Two-mode Dicke model of 50 + 4 qubits with a direct dipole coupling

Qubits with Pauli matrices X, Y, Z form groups of N = 50 and 4, and Σₛ sums over group s. They couple to two untruncated modes through q = a + a†, q′ = b + b† and yₛ = ΣₛXᵢ/√Nₛ. In units of a's quantum,
H = a†a + b†b + 0.125Σ₁Zᵢ + 0.5Σ₂Zᵢ + 0.4qy₁ + 0.25qy₂ + 0.4q′y₂ + 0.5y₁y₂.
Enclose the ground energy E over all spin sectors, and ⟨q²⟩.

Bounds are rounded outwards (lower ones down, upper ones up), and product states' energies are rounded up. Gaps come from the printed numbers.

With |A|² = A†A, a†a = |a − a†|²/4 + q²/4 − 1/2, so the commuting coordinates x = (q, q′, y₁, y₂) have the potential xᵀKx/4, with K = [1, 0, 0.8, 0.5; 0, 1, 0, 0.8; 0.8, 0, 0, 1; 0.5, 0.8, 1, 0]. The qubits' splittings are Δ = 0.25, 1. If each group were an oscillator (Holstein–Primakoff), the squared frequencies would be the eigenvalues of diag(1, 1, 0.25, 1)(K + diag(0, 0, 0.25, 1)), so z⁴ − 3.0625z³ + 1.8875z² + 0.378125z − 0.100725 = 0 and z ≈ −0.270, 0.165, 1.09, 2.08. A negative root means that ⟨X⟩ = 0 is unstable at large N, so there is no estimate. A product state with ⟨X⟩ = 0.951, −0.944, and each mode in its best Gaussian state, gives E ≤ −14.4294. Ritz's method on 18480 permutation-symmetric states about it gives E ≤ −14.4450, a gain of C ≈ 0.0156.

From below, subtract |A|²/4 for one operator A on each mode and each qubit, as if the ground state were a Gaussian in x.
For a: A = (a − a†) + 0.9946q − 0.0045q′ + 0.7615y₁ + 0.3715y₂. Its commutator leaves (0.9946 − 1)/2 = −0.0027.
For b: A = (b − b†) − 0.0045q + 0.9921q′ − 0.0538y₁ + 0.6116y₂. Its commutator leaves (0.9921 − 1)/2 = −0.00395.
For a qubit of group 1: A = −icY + 0.8988(X − y₁/√50) + (0.0691q − 0.0048q′ + 0.1064y₁ + 0.2065y₂)/√50. Its own X has the weight 0.8988 + (0.1064 − 0.8988)/50 = 0.882952, so c = 0.25/0.882952 ≈ 0.28314 makes the commutator supply 0.125Z. In the sum over the group, Σ(X − y/√N)² = N − y² and its cross terms cancel, so the group costs 50(c² + 0.8988²)/4 ≤ 11.1002.
For a qubit of group 2: A = −icY + 1.7429(X − y₂/√4) + (0.0754q + 0.1242q′ + 0.462y₁ + 1.5756y₂)/√4. Its own X has the weight 1.7429 + (1.5756 − 1.7429)/4 = 1.701075, so c = 1/1.701075 ≈ 0.58786, and the cost is 4(c² + 1.7429²)/4 ≤ 3.3833.
Let W's rows be the linear forms in x that end each A. What is left of K is
K + diag(0, 0, 0.8988², 1.7429²) − WᵀW = [0.00029062, −0.00009285, 0.00018296, 0.00018891; −0.00009285, 0.00026866, −0.00006795, 0.00020507; 0.00018296, −0.00006795, 0.00029979, 0.00010803; 0.00018891, 0.00020507, 0.00010803, 0.00047599].
That is positive semidefinite, with the nonzero pivots 2.9e-4, 2.4e-4, 1.8e-4, 5.8e-5, so E ≥ −0.0027 − 0.00395 − 11.1002 − 3.3833 = −14.49015.

With more digits, and with parts of W left out:
restriction | lower bound | gap/C | time
no x in the modes' A (adiabatic) | −15.437 | 64 | 20 ms
W diagonal | −15.597 | 74 | 20 ms
no q or q′ in the qubits' A | −14.497 | 3.3 | 20 ms
no y in the modes' A | −15.002 | 36 | 20 ms
no restriction | −14.4875 | 2.7 | 20 ms

Re-optimized squares give H + 0.05q² ≥ −13.6344 and H − 0.01q² ≥ −14.7032. Subtracting E ≤ −14.445 and dividing shows 16.212 ≤ ⟨q²⟩ ≤ 25.82 in the ground state, where a's vacuum has 1.

With one thing changed, and C taken afresh in each row:
change | product state's ⟨X⟩ | its energy | oscillator estimate | E | gap/C
mode–qubit couplings × 0.25 | 0.756, −0.936 | −10.0080 | unstable | [−10.0751, −10.0161] | 7.3
× 0.5 | 0.831, −0.944 | −10.708 | unstable | [−10.773, −10.721] | 4.0
× 0.75 | 0.906, −0.947 | −12.132 | unstable | [−12.192, −12.147] | 3.0
× 1.5 | 0.985, −0.908 | −21.663 | unstable | [−21.788, −21.700] | 2.4
× 2 | 0.996, 0.985 | −40.2643 | unstable | [−40.3087, −40.2704] | 6.3
each N × 4 | 0.951, −0.944 | −57.717 | unstable | [−57.775, −57.733] | 2.6
each N × 20 | 0.951, −0.944 | −288.589 | unstable | [−288.646, −288.604] | 2.8